Certified correlations of the spin-½ XXZ sawtooth chain

Each cell n ∈ ℤ has spins aₙ and bₙ of length ½ (ħ = 1), and

H = Σₙ [aˣₙbˣₙ + aʸₙbʸₙ + bˣₙaˣₙ₊₁ + bʸₙaʸₙ₊₁ + 1.5 (aᶻₙbᶻₙ + bᶻₙaᶻₙ₊₁) − 1.5 (aˣₙaˣₙ₊₁ + aʸₙaʸₙ₊₁) − 2.25 aᶻₙaᶻₙ₊₁].

Bound the mean of O = aᶻₙbᶻₙ, averaged over n, in every ground state, and then other correlations.

Bounds are rounded outwards (lower ones down, upper ones up). Widths come from the printed bounds.

The spectrum of O runs from −0.25 to 0.25. A matrix-product state of bond dimension χ = 48 has energy at most U = −1.4845 per cell. A ground state of H is a trial state for H + tΣₙO, so if that operator's energy is at least L(t), then t⟨O⟩ ≥ L(t) − U.

For t = −2, that operator is the sum of the translates of

K = aˣ₁bˣ₁ + aʸ₁bʸ₁ + bˣ₁aˣ₂ + bʸ₁aʸ₂ − 0.5 aᶻ₁bᶻ₁ + 1.5 bᶻ₁aᶻ₂ − 1.5 (aˣ₁aˣ₂ + aʸ₁aʸ₂) − 2.25 aᶻ₁aᶻ₂.

The sectors of K begin at −1.303 for total Sᶻ = ±½ and −0.3125 for ±3/2. So ⟨O⟩ ≤ (−1.303 + 1.4845)/(−2) ≤ −0.090.

Averaged over translations, any state's density matrix on the consecutive sites a₁, b₁, a₂, b₂, a₃, b₃, a₄, b₄ (written a₁…b₄) has equal marginals on its first and last six spins. Minimizing the energy over all such matrices, at round values of t picked with hindsight from the optimization below, gives:

t | L(t) | ⟨O⟩
−2 | −1.187 | ≤ −0.148
−1 | −1.320 | ≤ −0.164
−0.5 | −1.410 | ≤ −0.149
1 | −1.728 | ≥ −0.244
2 | −1.959 | ≥ −0.238
5 | −2.682 | ≥ −0.240

With t optimized for each side, and shown rounded, the interval closes as follows. Each row rests on separate certificates, which are not printed. Widths are fractions of the operator's spectral range.

best cluster tried of each length, by L(0) | L(0) | best t (lower, upper) | ⟨O⟩ | width | time
a₁b₁a₂ | −1.654 | 32, −2.62 | −0.25 to −0.097 | 31% | 0.06 s
a₁…b₂ | −1.654 | 32, −2.62 | −0.25 to −0.097 | 31% | 0.08 s
a₁…a₃ | −1.544 | 5.1, −1.54 | −0.244 to −0.137 | 21% | 0.1 s
a₁…b₃ | −1.544 | 5.1, −1.55 | −0.244 to −0.137 | 21% | 0.2 s
a₁…a₄ | −1.510 | 2.33, −1.02 | −0.237 to −0.165 | 14% | 0.2 s
a₁…b₄ | −1.510 | 2.329, −1.02 | −0.237 to −0.165 | 14% | 0.5 s

Without any U, a₁…b₄ allows −0.25 to 0.25; with U = −1.312 (χ = 1), −0.25 to −0.065; with U = −1.471 (χ = 2), −0.242 to −0.153.

The same method bounds other means. The last two columns, from the density matrix that gives L(0) and from the trial state, are uncertified.

operator | spectral range | proved on a₁…b₄ | width | at L(0) | trial state
aˣₙbˣₙ + aʸₙbʸₙ | 1 | −0.297 to −0.109 | 19% | −0.204 | −0.171
aᶻₙbᶻₙ | 0.5 | −0.237 to −0.165 | 14% | −0.208 | −0.218
aˣₙaˣₙ₊₁ + aʸₙaʸₙ₊₁ | 1 | 0.020 to 0.111 | 9.1% | 0.059 | 0.040
aᶻₙaᶻₙ₊₁ | 0.5 | 0.116 to 0.217 | 20% | 0.172 | 0.190
bᶻₙbᶻₙ₊₁ | 0.5 | 0.115 to 0.217 | 20% | 0.172 | 0.190
bˣₙbˣₙ₊₁ + bʸₙbʸₙ₊₁ | 1 | 0.020 to 0.112 | 9.2% | 0.059 | 0.040
aᶻₙbᶻₙ₊₁ | 0.5 | −0.217 to −0.116 | 20% | −0.173 | −0.190
aˣₙbˣₙ₊₁ + aʸₙbʸₙ₊₁ | 1 | −0.156 to 0.007 | 16% | −0.078 | −0.040
aᶻₙaᶻₙ₊₂ | 0.5 | 0.103 to 0.216 | 23% | 0.168 | 0.187

The sign of ⟨aˣₙbˣₙ₊₁ + aʸₙbʸₙ₊₁⟩ stays open.